Casimir bounds for spins 1/2 on a pentagonal trapezohedron

All 12 sites have spin s = 1/2. H = Σ J Sᵢ·Sⱼ over 20 bonds:
J = 1 on 1–2, 1–10, 2–3, 3–4, 4–5, 5–6, 6–7, 7–8, 8–9, 9–10
J = −1 on 1–11, 2–12, 3–11, 4–12, 5–11, 6–12, 7–11, 8–12, 9–11, 10–12
Bound E₀, the lowest of its 4096 energies, by splitting H into solvable pieces.

Bounds are rounded outwards (lower ones down, upper ones up). Gaps, the slack and its shares come from the printed numbers.

If H is a sum of pieces, E₀ is at least the sum of their lowest eigenvalues. S(A) sums the spins on the sites A, so S(A)² = Σ s(s+1) + 2Σ Sᵢ·Sⱼ. Two such spins of sizes a and b, coupled to c (written a ⊗ b → c), have S(A)·S(B) = [c(c+1) − a(a+1) − b(b+1)]/2. Images are under the 20 symmetries generated by (2 10)(3 9)(4 8)(5 7) and (1 2 3 4 5 6 7 8 9 10)(11 12).

Minimizing each bond, E₀ ≥ −10×(1/2)×(1/2 + 1) − 10×(1/2)×(1/2) = −10. That would need S₁·S(2,10) = −2×0.75 = −1.5, below its minimum −1.

A star is a site with some of its neighbours. A linear program shares the couplings among stars:
  0.5 S₁·S(2,10) ≥ −0.5×(1/2)×(1 + 1) = −0.5 [10 images]
  −S₁·S₁₁ ≥ −(1/2)×(1/2) = −0.25; likewise S₂·S₁₂, S₃·S₁₁, S₄·S₁₂, S₅·S₁₁, S₆·S₁₂, S₇·S₁₁, S₈·S₁₂, S₉·S₁₁ and S₁₀·S₁₂
Pairs in several pieces get their full J: 2×0.5 = 1 on 1–2 (and pairs equivalent by symmetry). So E₀ ≥ −10×0.5 − 10×0.25 = −7.5. Bicliques such as S(1,3)·S(2,11) gain nothing.

Any state's mean energy bounds E₀ from above. A collinear state with 2, 4, 6, 8, 10, 12 down satisfies every bond and gives −20×0.25 = −5. In a coupled state Sᵢ acts as gᵢS(A) (projection theorem), with g = 1 at first. Joining A to B adds the energy K times the product S(A)·S(B), where K = Σ J gᵢgⱼ over the bonds between them:
  Align S(1,3,5,7,9,11) to 3: g = 1/6, inner bonds −5×1×0.25 = −1.25.
  Align S(2,4,6,8,10,12) to 3: g = 1/6, inner bonds −5×1×0.25 = −1.25.
  S(1,3,5,7,9,11) with S(2,4,6,8,10,12), 3 ⊗ 3 → 0: product (0 − 12 − 12)/2 = −12, K = 10×1×(1/6)×(1/6) = 5/18, energy −10/3.
So E₀ ≤ −2×1.25 − 10/3 = −35/6, with S = 0.

method | certified E₀ | relative gap to −6.5398
20 bonds | ≥ −10.0000 | 53%
+ 92 stars | ≥ −7.5000 | 15%
+ 10 bicliques | ≥ −7.5000 | 15%
+ mixtures of S(A)², S(B)², S(A)·S(B) on pairs, ≤ 6 connected sites, stars or bicliques (<0.1 s) | ≥ −7.5000 | 15%
SDP, ⟨O†O⟩ ≥ 0 for O linear in the spins (8 moments, <0.1 s) | ≥ −15.0001 | 129%
SDP, O quadratic (107 moments, 0.1 s) | ≥ −6.5622 | 0.34%
collinear | ≤ −5.0000 | 24%
coupled | ≤ −5.8333 | 11%
diagonalization (blocks ≤ 297, <0.1 s) | −6.5399 to −6.5398 | 0

Uncertified ⟨Sᵢ·Sⱼ⟩, averaged over images, in the ground state (coupled state in brackets): −0.426 (−0.333) on 1–2, 0.228 (0.250) on 1–11. The last split's slack, −6.5398 + 7.5 = 0.9602, divides among its pieces by how far their means in that state (from unrounded correlations) exceed their minima:
piece | mean | minimum | share with images
0.5 S₁·S(2,10) | −0.4263 | −0.5 | 77%
−S₁·S₁₁ | −0.2277 | −0.25 | 23%

Diagonalization finds S = 0 for the ground state. It puts other total spins, led by 1, above −6.2715, so at least 0.2683 higher.